Order of two Bloch levels at Γ in a body-centred cubic lattice with space group I4₁32

A particle in the infinite continuum has H = −∇² + V, with

V = −0.3 C₁ + 0.2 C₂
C₁ = sin(x + y) + sin(x − y) + cyclic
C₂ = sin 3x sin 2y cos z − cos 3x sin y sin 2z + cyclic

Lengths are in units of a/2π and energies of (2πħ/a)²/2m, for a cube of side a. Reciprocal vectors G = (h, j, l) have integer entries with h + j + l even, and |G|² = h² + j² + l².

At Bloch vector k = (0, 0, 0), sector A is even under (x, y, z) → (z, −x, −y + π), and odd under (−x + π/2, −z + π/2, −y + π/2). Sector B is even under (−y, −z + π, x) and (y + π/2, −x + π/2, z + 3π/2). Bound their lowest levels, E_A and E_B, and Δ = E_B − E_A. “+ cyclic” adds the two images, under x → y → z → x, of all the terms before it in its sum.

Bounds are rounded outwards (lower ones down, upper ones up). Percentages and bounds on Δ come from the printed numbers.

Term by term V ≥ −(0.3×6 + 0.2×6) = −3, and subdividing the cell proves V ≥ v = −1.25.

Sector A has symmetrized waves of kinetic energy 4, 6, 10, …, of which 15 are needed.

function | kinetic energy t | mean square
f₁ = cos 2x + cos 2y + cos 2z | 4 | 3/2
f₂ = cos 2x sin y cos z + cyclic | 6 | 3/8
f₃ = sin 3x cos y + cos 3x sin z + cyclic | 10 | 3/2
f₄ = cos 2x cos 2y cos 2z | 12 | 1/8
f₅ = sin 3x sin 2y cos z + cos 3x sin y sin 2z + cyclic | 14 | 3/4
f₆ = cos 3x cos 2y sin z − sin 3x cos y cos 2z + cyclic | 14 | 3/4
f₇ = sin 3x cos 3y cos 2z + cyclic | 22 | 3/8
f₈ = sin 4x sin 2y sin 2z + cyclic | 24 | 3/8
f₉ = sin 5x cos y − cos 5x sin z + cyclic | 26 | 3/2
f₁₀ = sin 4x cos 3y sin z − sin 4x cos y sin 3z + cyclic | 26 | 3/4
f₁₁ = cos 4x sin 3y cos z + cos 4x sin y cos 3z + cyclic | 26 | 3/4
f₁₂ = sin 5x sin 2y cos z − cos 5x sin y sin 2z + cyclic | 30 | 3/4
f₁₃ = cos 5x cos 2y sin z + sin 5x cos y cos 2z + cyclic | 30 | 3/4
f₁₄ = sin 5x cos 3y + cos 5x sin 3z + cyclic | 34 | 3/2
f₁₅ = sin 5x cos 3y cos 2z − cos 5x cos 2y sin 3z + cyclic | 38 | 3/4

C₁f₁ = 2 f₂ + f₃
C₂f₁ = (1/2) f₅ − (1/2) f₁₀ + (1/2) f₁₂
Vf₁ = −0.6 f₂ − 0.3 f₃ + 0.1 f₅ − 0.1 f₁₀ + 0.1 f₁₂
C₁f₂ = (1/2) f₁ − (3/2) f₄ + (1/2) f₅
C₂f₂ = (1/2) f₂ − (1/8) f₃ − (1/8) f₆ + (1/4) f₇ + (1/4) f₈ + (1/8) f₉ − (1/4) f₁₁ + (1/8) f₁₃ − (1/8) f₁₄ − (1/8) f₁₅
Vf₂ = −0.15 f₁ + 0.1 f₂ − 0.025 f₃ + 0.45 f₄ − 0.15 f₅ − 0.025 f₆ + 0.05 f₇ + 0.05 f₈ + 0.025 f₉ − 0.05 f₁₁ + 0.025 f₁₃ − 0.025 f₁₄ − 0.025 f₁₅

So f₁ has energy θ = 4, and squared couplings (after normalization) w₂ = 0.6²/4 = 0.09, w₃ = 0.3² = 0.09, w₅ = 0.1²/2 = 0.005, w₁₀ = 0.1²/2 = 0.005 and w₁₂ = 0.1²/2 = 0.005. Orthogonal to f₁ and f₂, H ≥ t + v ≥ 10 − 1.25 = 8.75. So E = 3.937 is a lower bound if the Schur complement of H − E on f₁ and f₂ is nonnegative. Each other function lowers that by at most the product of its couplings over t + v − E, which leaves 3/2 × [[a, b], [b, c]], with
a = 0.063 − 0.09/4.813 − 0.005/8.813 − 0.005/20.813 − 0.005/24.813 ≥ 0.0432
c = 0.54075 − 0.000625/4.813 − 0.016875/6.813 − 0.0115625/8.813 − 0.000625/16.813 − 0.000625/18.813 − 0.001875/20.813 − 0.0003125/24.813 − 0.000625/28.813 − 0.0003125/32.813 ≥ 0.5366
|b| = |−0.15 − 0.0075/4.813 + 0.0075/8.813| ≤ 0.1508
As a > 0 and ac ≥ b², E_A ≥ 3.937. From above, f₁ + u f₂ has energy (4 − 0.3 u + 1.525 u²)/(1 + 0.25 u²), and u = 0.28 gives E_A ≤ 3.958.

Sector B starts at t = 0, 2, 6, …, of which eleven are needed.

function | t | mean square
g₁ = 1 | 0 | 1
g₂ = sin(x + y) + sin(x − y) + cyclic | 2 | 3
g₃ = sin 2x cos y sin z + cyclic | 6 | 3/8
g₄ = cos(2x + 2y) + cos(2x − 2y) + cyclic | 8 | 3
g₅ = sin 3x cos y − cos 3x sin z + cyclic | 10 | 3/2
g₆ = sin 2x sin 2y sin 2z | 12 | 1/8
g₇ = sin 3x sin 2y cos z − cos 3x sin y sin 2z + cyclic | 14 | 3/4
g₈ = cos 3x cos 2y sin z + sin 3x cos y cos 2z + cyclic | 14 | 3/4
g₉ = cos 4x sin y cos z + cyclic | 18 | 3/8
g₁₀ = sin(3x + 3y) + sin(3x − 3y) + cyclic | 18 | 3
g₁₁ = cos 4x sin 3y cos z − cos 4x sin y cos 3z + cyclic | 26 | 3/4

C₁g₁ = g₂
C₂g₁ = g₇
Vg₁ = −0.3 g₂ + 0.2 g₇
C₁g₂ = 3 g₁ + 4 g₃ − (1/2) g₄
C₂g₂ = (1/2) g₅ + 3 g₆ + g₈ − g₉ − (1/2) g₁₀ − (1/2) g₁₁
Vg₂ = −0.9 g₁ − 1.2 g₃ + 0.15 g₄ + 0.1 g₅ + 0.6 g₆ + 0.2 g₈ − 0.2 g₉ − 0.1 g₁₀ − 0.1 g₁₁

Here θ = 0, and w₂ = 0.3²×3 = 0.27 and w₇ = 0.2²×(3/4) = 0.03. Keeping g₁ and g₂, with E = −0.132 below 6 − 1.25:
a = 0.132 − 0.03/12.882 ≥ 0.1296
c = 6.396 − 0.54/4.882 − 0.0675/6.882 − 0.015/8.882 − 0.045/10.882 − 0.03/12.882 − 0.045/16.882 − 0.0075/24.882 ≥ 6.2644
b = −0.9
As a > 0 and ac ≥ b², E_B ≥ −0.132. From above, g₁ + u g₂ has energy (−1.8 u + 6 u²)/(1 + 3 u²), and u = 0.14 gives E_B ≤ −0.126.

So far −4.09 ≤ Δ ≤ −4.063, which already puts B lower. Now let P project on a sector's n functions of least kinetic energy, listed above or not. Ritz's upper bound ignores the rest. Schur's lower bound keeps the couplings to them, but lowers V to −1.25 among them. Aronszajn's lowers W = V + 1.25 ≥ 0 to WP(PWP)⁻¹PW, and also bounds the second level, which Temple's inequality needs.

sector | n | Ritz (upper) | Schur | Aronszajn | Temple | (upper − best lower)/splitting | time
A | 1 | 4.00 | 3.87 | 3.88 | 3.78 | 2.9% | 4 ms
A | 3 | 3.94298 | 3.94219 | 3.94219 | 3.93710 | 0.019% | 4 ms
A | 7 | 3.94270 | 3.94223 | 3.94223 | 3.93795 | 0.012% | 5 ms
A | 17 | 3.94225355 | 3.94225271 | 3.94225271 | 3.94224023 | 2.1×10⁻⁵% | 6 ms
B | 1 | 0.00 | −0.27 | −0.23 | −0.26 | 5.6% | 7 ms
B | 3 | −0.1285 | −0.1313 | −0.1313 | −0.1435 | 0.069% | 4 ms
B | 8 | −0.130971 | −0.131046 | −0.131045 | −0.131569 | 0.0018% | 5 ms

Hence −4.07329855 ≤ Δ ≤ −4.07322371, and B is lower. Among all the levels at this k (uncertified), E_A is band 14 and E_B is band 1.

First-order perturbation theory gives Δ = −4. Second order gives 4 − 0.09/2 − 0.09/6 − 0.005/10 − 0.005/22 − 0.005/26 ≈ 3.93908 for A, which is provably too low, by about 0.078% of |Δ|. For B it gives 0 − 0.27/2 − 0.03/14 ≈ −0.13714, which is provably too low, by about 0.15% of |Δ|.

Against E_A ≈ 3.9422527 (from a more precise calculation), at n = 7 the Ritz value, 3.9426901, is 0.0004374 too high and the Schur bound, 3.9422319, is 0.0000208 too low. The omitted part of the state has mean kinetic energy 28 and mean potential −0.2 (uncertified), where the bound assumes −1.25. Giving every omitted function the least of their kinetic energies, 20, makes the Schur bound 3.9419932, which multiplies its error by 12. Using the floor −3 instead makes the Schur bound 3.9421928, which multiplies its error by 2.9.